The magnetization curve of the spin-(3/2, 1) XX comb with single-ion anisotropy

Each cell n ∈ ℤ has spins aₙ and bₙ of lengths 3/2 and 1 (ħ = 1), and

H = H₀ − h Sᶻ_total, with H₀ = Σₙ [aˣₙaˣₙ₊₁ + aʸₙaʸₙ₊₁ + 0.75 (aˣₙbˣₙ + aʸₙbʸₙ) − 0.5 [(aᶻₙ)² + (bᶻₙ)²]].

Bound M, the ground state's Sᶻ per cell, for h ≥ 0.

Bounds on energies, M and h are rounded outwards (lower ones down, upper ones up). Widths come from the printed bounds.

Let e(h) be the ground-state energy per cell. At h = 1.6, the translates of

K = aˣ₁aˣ₂ + aʸ₁aʸ₂ + 0.75 (aˣ₁bˣ₁ + aʸ₁bʸ₁) − 0.1 (aᶻ₁)² − 0.4 (aᶻ₂)² − 0.5 (bᶻ₁)² − 1.1 aᶻ₁ − 0.5 aᶻ₂ − 1.6 bᶻ₁

add up to H. The lowest sectors of K begin at −5.811 for total Sᶻ = 1 (9 states), −6.0491 for 2 (6), −6.005 for 3 (3) and −5.625 for 4 (1). So e(1.6) ≥ −6.050.

Below, L ≤ e comes in the same way from clusters of up to seven spins, with optimized weights. These are separate certificates, which are not printed, and L(1.6) = −5.964 improves on the bound from K. A matrix-product state with ⟨H₀⟩ ≤ ε and magnetization m (both rounded safely) gives e ≤ U = ε − hm, rounded up. Reversing all spins shows that M ≥ 0 for h > 0. A ground state at h is a trial state at h′, so (h′ − h)M ≤ U(h) − L(h′), and the best h′ on each side gives the last column. A cluster certificate proves M = 2.5 for h > 2.302.

h | ε | m | U | L | proved M
0 | −4.2222 | 0 | −4.2222 | −4.315 | within ±0.59
0.2 | −4.1875 | 0.3509 | −4.2576 | −4.353 | 0 to 0.91
0.4 | −4.0975 | 0.6543 | −4.3592 | −4.457 | 0.11 to 1.16
0.6 | −3.9748 | 0.9014 | −4.5156 | −4.62 | 0.40 to 1.36
0.8 | −3.8303 | 1.1086 | −4.7171 | −4.822 | 0.65 to 1.53
1 | −3.6646 | 1.293 | −4.9576 | −5.056 | 0.84 to 1.68
1.2 | −3.4739 | 1.4664 | −5.2335 | −5.333 | 1.02 to 1.83
1.4 | −3.2532 | 1.6362 | −5.5438 | −5.633 | 1.21 to 1.97
1.6 | −2.997 | 1.807 | −5.8882 | −5.964 | 1.38 to 2.10
1.8 | −2.6994 | 1.982 | −6.267 | −6.331 | 1.58 to 2.23
2 | −2.3536 | 2.1639 | −6.6814 | −6.726 | 1.79 to 2.36
2.2 | −1.944 | 2.3588 | −7.1333 | −7.159 | 2.03 to 2.46
2.4 | −1.625 | 2.5 | −7.625 | −7.625 | 2.5

The trial magnetization rises at every step of this grid until it saturates.

At h = 1.2, the rows 0.8 and 1.6 give (−4.822 + 5.2335)/0.4 ≤ M ≤ (−5.2335 + 5.964)/0.4. That interval depends on the cluster (a run of sites in the order a₁, b₁, a₂, …) as follows. The row a₁b₁a₂ beats the −6.050 of K on the same cluster, because K has simple weights in place of the optimal ones.

best of up to three clusters of each length, by the sum of both L | L(0.8) | L(1.6) | M(1.2) | width, as a part of saturation | time
a₁b₁a₂ | −5.03 | −6.049 | 0.50 to 2.04 | 62% | 0.06 s
a₁…b₂ | −4.995 | −6.043 | 0.59 to 2.03 | 58% | 0.09 s
a₁…a₃ | −4.837 | −5.972 | 0.99 to 1.85 | 34% | 0.4 s
a₁…b₃ | −4.822 | −5.964 | 1.02 to 1.83 | 32% | 0.8 s

The rounded table can't prove an exactly flat plateau, but it limits how wide one can be. A state of magnetization M has ⟨H₀⟩ ≥ L + hM for every row of the first table. To be a ground state it must lie at or below every trial energy, which is possible only between the fields listed here for chosen values of M.

M | ⟨H₀⟩ ≥ | lowest h | highest h
1/2 | −4.253 | 0 | (−3.9748 + 4.253)/(0.9014 − 0.5) ≤ 0.70
3/2 | −3.533 | (−3.533 + 3.8303)/(1.5 − 1.1086) ≥ 0.75 | (−2.6994 + 3.533)/(1.982 − 1.5) ≤ 1.73